Alignment of MgI₂ in 1.5 GW/cm²

Treat MgI₂ as a rigid linear rotor with B = 0.3085 GHz. A nonresonant laser of 1.5 GW/cm², polarized linearly, acts on its polarizability anisotropy of 8.2 Å³ (B3LYP/def2-TZVPPD). The coupling is 0.3163 GHz per Å³·GW/cm². In units of B, rounded, with constants dropped and nuclear spin ignored,

H = J² − 12.6 cos²θ,

where θ is the angle between axis and field. The angular momentum J has projection M = 2 on the field. Bound the lowest energy E in this sector, and its ⟨cos²θ⟩. All claims are about this model, not about experiment.

Bounds, including derived ones and the tabulated min U and max U, are rounded outwards (lower ones down, upper ones up). Slacks come from the printed numbers.

Put c = cos θ and write the state's θ dependence as (1 − c²)f(c). Then H takes f to −(1 − c²)f″ + 6cf′ + (6 − 12.6c²)f. Dropping the derivatives gives E ≥ −6.60, from c = −1. The field-free state f = 1 has ⟨c⟩ = 0 and ⟨c²⟩ = 1/7, so E ≤ 4.2000.

For f = exp(∫W dc) the local energy is

U = 6 − 12.6c² + 6cW − (1 − c²)(W′ + W²),

and Barta's inequalities put E between its least and greatest values on [−1, 1]. The least is concave in W, so finding a good polynomial W is a convex problem.

W = 2.1c gives U = 3.9 − 2.31c² + 4.41c⁴, with minima 3.598 at c = ±0.51.

W = 2.178c − 0.45c³ gives U ≈ 3.822 − 0.74768c² + 2.65388c⁴ − 2.1627c⁶ + 0.2025c⁸, with minima 3.7610 at c = ±0.42 and 3.7680 at c = ±1.

W = 2.19572c − 0.6532c³ + 0.218c⁵ gives U ≈ 3.80428 − 0.091546c² + 0.720875c⁴ − 1.854493c⁶ + 1.668799c⁸ − 0.332319c¹⁰ + 0.047524c¹², with minima 3.80063 at c = ±0.31 and 3.80066 at c = ±0.75.

In the table, Ritz's upper bound uses a polynomial f of one degree more than W. Degree 25 gives E ≤ 3.80333659, which is 0.397 below the field-free state's energy. Slack is the distance from min U up to that bound, relative to 0.397. The moments are those of the dual optimum, an uncertified distribution on the lowest points of U.

degree of W | min U | slack | max U | Ritz | ⟨c²⟩ | time
1 | 3.59 | 54% | 6.0 | 3.8114 | 0.258 | 40 ms
3 | 3.761 | 11% | 3.91 | 3.803372 | 0.226 | 60 ms
5 | 3.8006 | 0.69% | 3.97 | 3.80333664 | 0.215 | 100 ms
7 | 3.80282 | 0.13% | 3.8087 | 3.80333659 | 0.214 | 100 ms
9 | 3.803298 | 0.0097% | 3.8111 | 3.80333659 | 0.214 | 200 ms
11 | 3.8033299 | 0.0017% | 3.80354 | 3.80333659 | 0.214 | 300 ms

The state of degree 25 has ⟨c²⟩ = 0.214. Altogether 3.8033299 ≤ E ≤ 3.80333659, or about 1.173 GHz for MgI₂. Ritz's bound is at least as close as Barta's in every row.

E is concave in the coupling x = 12.6 of cos²θ, with slope −⟨cos²θ⟩. Lower bounds on either side (each from its own W), with the Ritz bound at x (rounded up), therefore enclose the slope. W of degree 1 gives E ≥ 4.31 at x = 9.6 and E ≥ 2.75 at 15.6, so (4.31 − 3.81)/3 ≤ ⟨cos²θ⟩ ≤ (3.81 − 2.75)/3, or 0.16 ≤ ⟨cos²θ⟩ ≤ 0.36. W of degree 3 gives E ≥ 4.39 at x = 9.6 and E ≥ 3.03 at 15.6, so (4.39 − 3.81)/3 ≤ ⟨cos²θ⟩ ≤ (3.81 − 3.03)/3, or 0.193 ≤ ⟨cos²θ⟩ ≤ 0.260. W of degree 11 gives E ≥ 3.809749 at x = 12.57 and E ≥ 3.796903 at 12.63, so (3.809749 − 3.803337)/0.03 ≤ ⟨cos²θ⟩ ≤ (3.803337 − 3.796903)/0.03, or 0.21373 ≤ ⟨cos²θ⟩ ≤ 0.21447.

Gaps and ratios use the printed bounds unless stated. Intermediate decimals and uncertified values are each rounded from full precision. The final lower bound is the table's at degree 11.